Enclosing the natural occupation numbers of all-trans-decapentaene

All-trans-decapentaene, C₁₀H₁₂, has the SMILES C=C/C=C/C=C/C=C/C=C, whose order numbers its heavy atoms. It is held planar, with these (y, z) in Å and their images under (y, z) → (−y, −z): C1 (−0.24, 5.55), C2 (0.39, 4.35), C3 (−0.29, 3.07), C4 (0.35, 1.88), C5 (−0.32, 0.60), H on C1 (−1.33, 5.62), H on C1 (0.31, 6.48). The other hydrogens lie on the outer bisectors, with C–H = 1.09 Å. Ĥ is the Coulomb Hamiltonian of 8 of its 10 valence π electrons (64 electrons in all are frozen) in 8 orbitals: π₂² π₃² π₄² π₅² of Hartree–Fock (RHF) in 6-31G, and the lowest 4 of the 5 virtual π combinations closest to the STO-3G space. Its rounded integrals define a finite-basis problem, not the continuum one. Energies are in mEh, with totals counted from E(RHF) = −385.443 Eh. The Fock levels are π₂ −449 (17% each on C3 and C8), π₃ −397 (17% each on C2 and C9), π₄ −330 (18% each on C1 and C10), π₅ −255 (15% each on C3 and C8), π₆ 130 (15% each on C3 and C8), π₇ 223, π₈ 312 (18% each on C2 and C9) and π₉ 385 (17% each on C3 and C8). Percentages are uncertified weights of orbitals on atoms and, below, of vectors in excitations i → a of the RHF determinant (only the largest are listed).

ψ is the lowest of 900 ¹Ag states (in C₂h), and n₁ ≥ … ≥ n₈ are the eigenvalues of its spin-summed one-electron density matrix. Given sharp floors L under its energy and β under the next level, bound them from the energies E and occupations of trial states φ: configuration interaction with at most a given number of unpaired electrons, the seniority. Bounds are rounded outwards. Widths are taken from the printed bounds; other table entries, intermediate steps and diagnostics use unrounded values.

As an exception, sums of occupations come from their rounded bounds. The margin (±) from Weyl's inequality is rounded up.

The second ¹Ag level (27% π₅² → π₆²), rounded down, is β = 175. A verified Cholesky factorization of Ĥ − β plus a rank-one term proves that only ψ lies below it (this step needs the whole matrix, and is not timed below). A converged Temple bound gives L ≈ −82.674. By Eckart, the angle between φ and ψ has sin²θ ≤ (E − L)/(β − L). Half of any orbital's occupation is a probability, sin²α, and no measurement separates two states by more than their angle, so α moves by at most θ. By min–max this holds for each n_k.

Seniority 4 lies 1.2458 above L, so θ ≤ arcsin √(1.2458/257.674) ≈ 0.06959. Its n₅ = 0.1088 has α = 0.2354, so ψ's lies between 2 sin²(0.2354 − θ) and 2 sin²(0.2354 + θ), in [0.054, 0.181]. Its n₄ = 1.8956 has α = 1.3403, so ψ's lies between 2 sin²(1.3403 − θ) and 2 sin²(1.3403 + θ), in [1.825, 1.949]. Weyl's inequality with the trace distance gives only n₅ = 0.1088 ± 0.140, which does not even prove it positive. The last column divides by the uncertified true n₅ = 0.113.
φ | dimension | ms to find φ | E − L | θ ≤ | true θ (uncertified) | n₄ of φ | of ψ | n₅ of φ | of ψ | width/n₅
RHF | 1 | <0.1 | 82.7 | 0.603 | 0.37 | 2 | [1.358, 2] | 0 | [0, 0.642] | 5.7
seniority 0 | 70 | 0.5 | 66.1 | 0.531 | 0.31 | 1.9832 | [1.319, 2] | 0.0179 | [0, 0.687] | 6.1
seniority 2 | 310 | 9 | 61.6 | 0.512 | 0.30 | 1.9733 | [1.312, 2] | 0.0285 | [0, 0.696] | 6.2
seniority 4 | 766 | 83 | 1.25 | 0.0696 | 0.028 | 1.8956 | [1.825, 1.949] | 0.1088 | [0.054, 0.181] | 1.1
seniority 6 | 886 | 140 | 0.802 | 0.0559 | 0.022 | 1.8944 | [1.839, 1.939] | 0.1101 | [0.064, 0.167] | 0.91

With seniority 6's θ ≤ 0.0559:
occupation | φ's natural orbital | in φ | α | in ψ
n₁ | 96% π₂ | 1.9693 | 1.4466 | [1.935, 1.991]
n₂ | 98% π₃ | 1.9502 | 1.4123 | [1.909, 1.979]
n₃ | 96% π₄ | 1.9249 | 1.3758 | [1.876, 1.962]
n₄ | 98% π₅ | 1.8944 | 1.3390 | [1.839, 1.939]
n₅ | 98% π₆ | 0.1101 | 0.2368 | [0.064, 0.167]
n₆ | 96% π₇ | 0.0756 | 0.1956 | [0.038, 0.124]
n₇ | 98% π₈ | 0.0471 | 0.1541 | [0.019, 0.087]
n₈ | 96% π₉ | 0.0285 | 0.1196 | [0.008, 0.061]

The weak occupations, from n₅ on, add up to [0.12, 0.44], while 8 less the others gives [0.12, 0.45]. Between 0.02 and 1.98, a common rule for choosing active orbitals, lie n₂ to n₆, and n₁, n₇ and n₈ remain undecided. Lowering L by 0.1 would widen n₅ to [0.062, 0.171], by 1 to [0.046, 0.199] and by 10 to [0.002, 0.362].